A moment hierarchy for spins 1 on a polyhedron of 1 triangle, 6 quadrilaterals and 3 pentagons

All 13 sites have spin s = 1. H = Σ J Sᵢ·Sⱼ over 21 bonds:
J = 1 on the path 1–2–…–13, 1–7, 1–8, 2–5, 3–9, 3–13, 4–12, 5–11, 6–10, 10–13
It has 1,594,323 states and 6 site symmetries. Enclose its ground-state energy E₀.

Bounds are rounded outwards (lower ones down, upper ones up). Gaps and percentages come from the printed bounds.

Luttinger–Tisza. As a matrix, J + diag(μ) ⪰ 0 for μ = 1.46 on {1,7,8}, 2.5 on {2,6,9}, 3.83 on {3,5,10}, 2.99 on {4,11,13} and 3 on {12}. Then H + ½Σ μSᵢ² is a sum of squares, and E₀ ≥ −½Σ μ s(s+1) = −½(3×1.46×2 + 3×2.5×2 + 3×3.83×2 + 3×2.99×2 + 3×2) ≥ −35.340. With s² instead, unentangled states have ⟨H⟩ ≥ −17.670.

Or split H into solvable pieces and their symmetry images, and add up the minima. S(A) sums the spins on the sites A:
  S₂·S(1,3,5) ≥ −1×(3 + 1) = −4; likewise S₆·S(5,7,10) and S₉·S(3,8,10)
  S₄·S(3,5,12) ≥ −1×(3 + 1) = −4; likewise S₁₁·S(5,10,12) and S₁₃·S(3,10,12)
  0.5 S(1,7,8)² ≥ 0
Subtract the squares' s(s+1) terms, 1.5×2 = 3. So E₀ ≥ −3×4 − 3×4 − 3 = −27. Luttinger–Tisza's optimum would make S₄·S(3,5,12) ≈ −6.0, below its minimum.

From above, couple spins of sizes a and b to c (a ⊗ b → c), step by step. In a coupled state Sᵢ acts as gᵢS(A) (projection theorem), with g = 1 at first. Joining A to B adds the energy K times the product S(A)·S(B), where K = Σ J gᵢgⱼ over the bonds between them:
  Align S(2,4,6,11) to 4: g = 1/4.
  Align S(3,8,10) to 3: g = 1/3.
  S₁ with S₇, 1 ⊗ 1 → 0: product (0 − 2 − 2)/2 = −2, K = 1, energy −2.
  S(2,4,6,11) with S₅, 4 ⊗ 1 → 3: product (12 − 20 − 2)/2 = −5, K = 4×1×(1/4) = 1, energy −5; g scales by (20 − 5)/12 = 5/4 and −1/4.
  S(2,4,5,6,11) with S₁₃, 3 ⊗ 1 → 4: product (20 − 12 − 2)/2 = 3, K = 0, energy 0; g scales by (12 + 3)/20 = 3/4 and 1/4.
  S(2,4,5,6,11,13) with S₁₂, 4 ⊗ 1 → 3: product (12 − 20 − 2)/2 = −5, K = 2×1×(15/64) + 1×(1/4) = 23/32, energy −115/32; g scales by (20 − 5)/12 = 5/4 and −1/4.
  S(2,4,5,6,11,12,13) with S₉, 3 ⊗ 1 → 4: product (20 − 12 − 2)/2 = 3, K = 0, energy 0; g scales by (12 + 3)/20 = 3/4 and 1/4.
  S(2,4,5,6,9,11,12,13) with S(3,8,10), 4 ⊗ 3 → 1: product (2 − 20 − 12)/2 = −15, K = 4×1×(225/1024)×(1/3) + 3×1×(1/4)×(1/3) + 2×1×(15/64)×(1/3) = 179/256, energy −2685/256.
So E₀ ≤ −2 − 5 − 115/32 − 2685/256 = −5397/256, with S = 1 carried by S(2…6,8…13).

Matrix-product states of spin 1 keeping 10, 30, 100 and 300 multiplets (4 s) certify E₀ ≤ −22.641, −22.728, −22.731 and −22.731. From below, minimize ⟨H⟩ over moments that obey ⟨O†O⟩ ≥ 0 for O in a growing span of operators, and two commutator conditions that any ground state meets. Quadratics are Sᵢ·Sⱼ, Sᵢ×Sⱼ and the symmetric traceless tensors SᵢᵃSⱼᵇ (also with i = j). Gaps are relative to the best trial energy, −22.731:
  the identity and the 13 spins, which is Luttinger–Tisza with the best μ (20 moments, <0.1 s): E₀ ≥ −35.285, gap 55%
  + quadratics on the 21 bonds (180 moments, 0.1 s): E₀ ≥ −24.141, gap 6.2%
  + quadratics on 54 pairs within distance 2 (525 moments, 0.4 s): E₀ ≥ −23.564, gap 3.7%
  + quadratics on all 78 pairs (602 moments, 0.8 s): E₀ ≥ −23.409, gap 3.0%
  + ⟨[H, Sᵢ·Sⱼ×Sₖ]⟩ = 0 (602 moments, 0.6 s): E₀ ≥ −23.387, gap 2.9%
  + ⟨[O†, [H, O]]⟩ ≥ 0 (602 moments, 2 s): E₀ ≥ −23.334, gap 2.7%
  + Sᵢ(Sⱼ·Sₖ) and Sᵢ·Sⱼ×Sₖ on connected sites (2838 moments, 13 s): E₀ ≥ −23.040, gap 1.4%
So −1.7724 ≤ E₀/13 ≤ −1.7485. Entanglement gains at least −17.67 + 22.731 = 5.061, and the enclosure's width, 0.309, is 6.1% of that.

The quadratics gain 11.876 in reaching −23.409. That bound falls to −24.369 (8% of the gain lost) without Sᵢ·Sⱼ, falls to −28.303 (41% of the gain lost) without Sᵢ×Sⱼ and falls to −23.443 (under 1% of the gain lost) without the tensors.

Uncertified mean ⟨Sᵢ·Sⱼ⟩ in the last relaxation (trial state in brackets), for 39 of the 78 pairs:
  distance 1: −1.192 (−0.997) on 3 pairs like 1–2, −0.634 (−0.680) on 3 pairs like 1–7, −1.060 (−1.095) on 6 pairs like 2–3, −1.220 (−1.210) on 6 pairs like 3–4, −1.292 (−1.290) on 3 pairs like 4–12
  distance 2: 0.349 (0.286) on 6 pairs like 1–3, 0.051 (0.031) on 6 pairs like 1–6
  distance 3: −0.322 (−0.262) on 3 pairs like 1–4
  distance 4: 0.233 (0.189) on 3 pairs like 1–12
The pieces' gap of 19% arises as the trial state's unrounded correlations give S₂·S(1,3,5) ≈ −3.19 against −4, S₄·S(3,5,12) ≈ −3.71 against −4 and 0.5 S(1,7,8)² ≈ 0.96 against 0.

With ⟨H⟩ at most the trial energy, quadratics and commutators certify that in any ground state ⟨Sᵢ·Sⱼ⟩, averaged over the 3 pairs like 1–7, is in [−0.924, −0.216], out of [−2, 1]. Likewise S(S+1) ≤ 5.2, so the total spin is at most 1.